Zero-point energy of ¹²C¹³⁰Te from local energies

The ¹Σ⁺ state of ¹²C¹³⁰Te, not rotating, is modelled in cm⁻¹ on the whole line by

H = −3.929 d²/dx² + V, V = 49200y² + 1900y³ + 3800y⁴, y = 1 − e⁻ˣ < 1.

Here x = 1.6(r − 1.893) for a bond length r in Å, and the reduced mass 10.985 u gives the kinetic coefficient K = 3.929. V was fitted to B3LYP/def2-TZVPP energies from 1.68 to 2.21 Å (rms error 2 cm⁻¹ about its unrounded minimum) and made to keep a single well outside that range; the rounded numbers define H.

Enclose the lowest eigenvalue E₀, and test the spectroscopic formulas for ¹²C¹³⁰Te against it. All claims are about this model, not about experiment.

Bounds, including any figure marked "at least", are rounded outwards (lower ones down, upper ones up). Slacks and percentages come from the printed numbers.

Expanding, V = 49200(x² − 0.9614x³ + 0.6026x⁴ + …). Perturbation theory then gives levels Y₀₀ + ωₑ(v + ½) − ωₑxₑ(v + ½)², with ωₑ = 2√(3.929·49200) = 879.333384, ωₑxₑ = 3.257203 and Dunham's constant Y₀₀ = 0.093549.

A Morse curve D(y − η)² has levels (2v + 1)√(KD)(1 − η) − K(v + ½)². With D = 49004 and η = −0.00011, V minus that curve is about −0.0005929 − 10.78y + 196y² + 1900y³ + 3800y⁴, which is at least −0.123 (lowest at y = 0.021). So

E₀ ≥ √(3.929·49004)·1.00011 − 3.929/4 − 0.123 ≥ 437.73.

For A = d/dx + W(y), H = K A†A + U with U = V − KW² + K(1 − y)dW/dy, so E₀ ≥ min U. A linear W repeats the Morse comparison. A term wy² in W would cancel the 1900y³ at w ≈ 2.16, and keeps U bounded below for |w| < √(3800/3.929) = 31.1. Take

W = −0.4807 + 111.93y + 2.16y²,
U ≈ 438.865 − 0.001957y − 32.6y² + 0.1808y³ + 3782y⁴.

U has minima 438.795 at y = −0.066 and 438.795 at y = 0.066, so E₀ ≥ 438.79. That removes 87% of the Morse bound's slack. It is still 0.16 under the best upper bound below, 438.9451606. In an uncertified grid solution the discarded K⟨A†A⟩ accounts for 0.00015 cm⁻¹, and the rest is the mean of U above the bound.

From above, take φ = exp(−111.53x − 112e⁻ˣ). Integrating by parts, 224⟨yⁿ⁺¹⟩ = (0.94 − n)⟨yⁿ⟩ + n⟨yⁿ⁻¹⟩, so ⟨y⟩ = 0.004196, ⟨y²⟩ = 0.00446316167, ⟨y³⟩ = 1.6348×10⁻⁵ and ⟨y⁴⟩ = 5.96241×10⁻⁵. The kinetic energy is 3.929·111.53/2, and

E₀ ≤ ⟨H⟩ ≈ 219.100685 + 219.587554 + 0.031061 + 0.226572, at most 438.94588.

The local energy Hφ/φ ≈ 439.18 − 26.4y − 85.38y² + 1900y³ + 3800y⁴ has variance σ² = 1.8088. Also V ≥ 49000(y + 0.0002)² − 1, which puts E₁ above 1306. Temple's inequality, E₀ ≥ ⟨H⟩ − σ²/(E₁ − ⟨H⟩), then lowers ⟨H⟩ by 1.8088/(1306 − 438.94588) ≈ 0.002086, to E₀ ≥ 438.94378.

Now multiply φ by a polynomial F(y). Any positive ψ gives Barta's bound E₀ ≥ min Hψ/ψ, which is the factorization with W = −ψ′/ψ; a linear program chooses F for it. Temple's bound uses the F of lowest energy (Ritz's). Each slack is the distance below 438.9451606, relative to the anharmonic shift |E₀ − ωₑ/2| = 0.722.

degree ≤ | Barta | slack | Temple | slack | Ritz (upper) | time
0 | 411.68 | 3780% | 438.94378 | 0.19% | 438.94588 | 200 ms
2 | 437.98 | 134% | 438.9438 | 0.19% | 438.94586 | 400 ms
4 | 438.72 | 31% | 438.9451549 | 0.00079% | 438.9451619 | 400 ms
6 | 438.9360 | 1.3% | 438.9451605 | 1.4×10⁻⁵% | 438.9451606 | 700 ms
8 | 438.94498 | 0.025% | 438.9451605 | 1.4×10⁻⁵% | 438.9451606 | 2.5 s

Barta's certificate for degree ≤ 6 is F = 1 + 0.01108y + 0.03134y² − 0.6875y³ − 1.611y⁴ − 1.048y⁵ + 2.31y⁶. Its local energy dips to 438.93611 at y = −0.133, 438.93607 at y = −0.011, 438.93602 at y = 0.100 and 6027 at y = 1.000, while φ has an rms width of 0.067 in y. Sturm's theorem shows that neither F nor (H − 438.936)(Fφ)/φ has a root with y ≤ 1.

Barta's bound passes Temple's for φ alone at degree 8. For ¹²C¹³⁰Te the best enclosure is 438.9451605 ≤ E₀ ≤ 438.9451606 cm⁻¹. Hence ωₑ/2 = 439.667 is too high by at least 0.72, ωₑ/2 − ωₑxₑ/4 = 438.8524 is too low by at least 0.092 and ωₑ/2 − ωₑxₑ/4 + Y₀₀ = 438.945940 is too high by at least 0.00077.

Gaps and ratios use the printed bounds unless stated. Intermediate decimals and uncertified values are each rounded from full precision. The final lower bound is the table's at degree 6, and the worked certificates are lower rungs.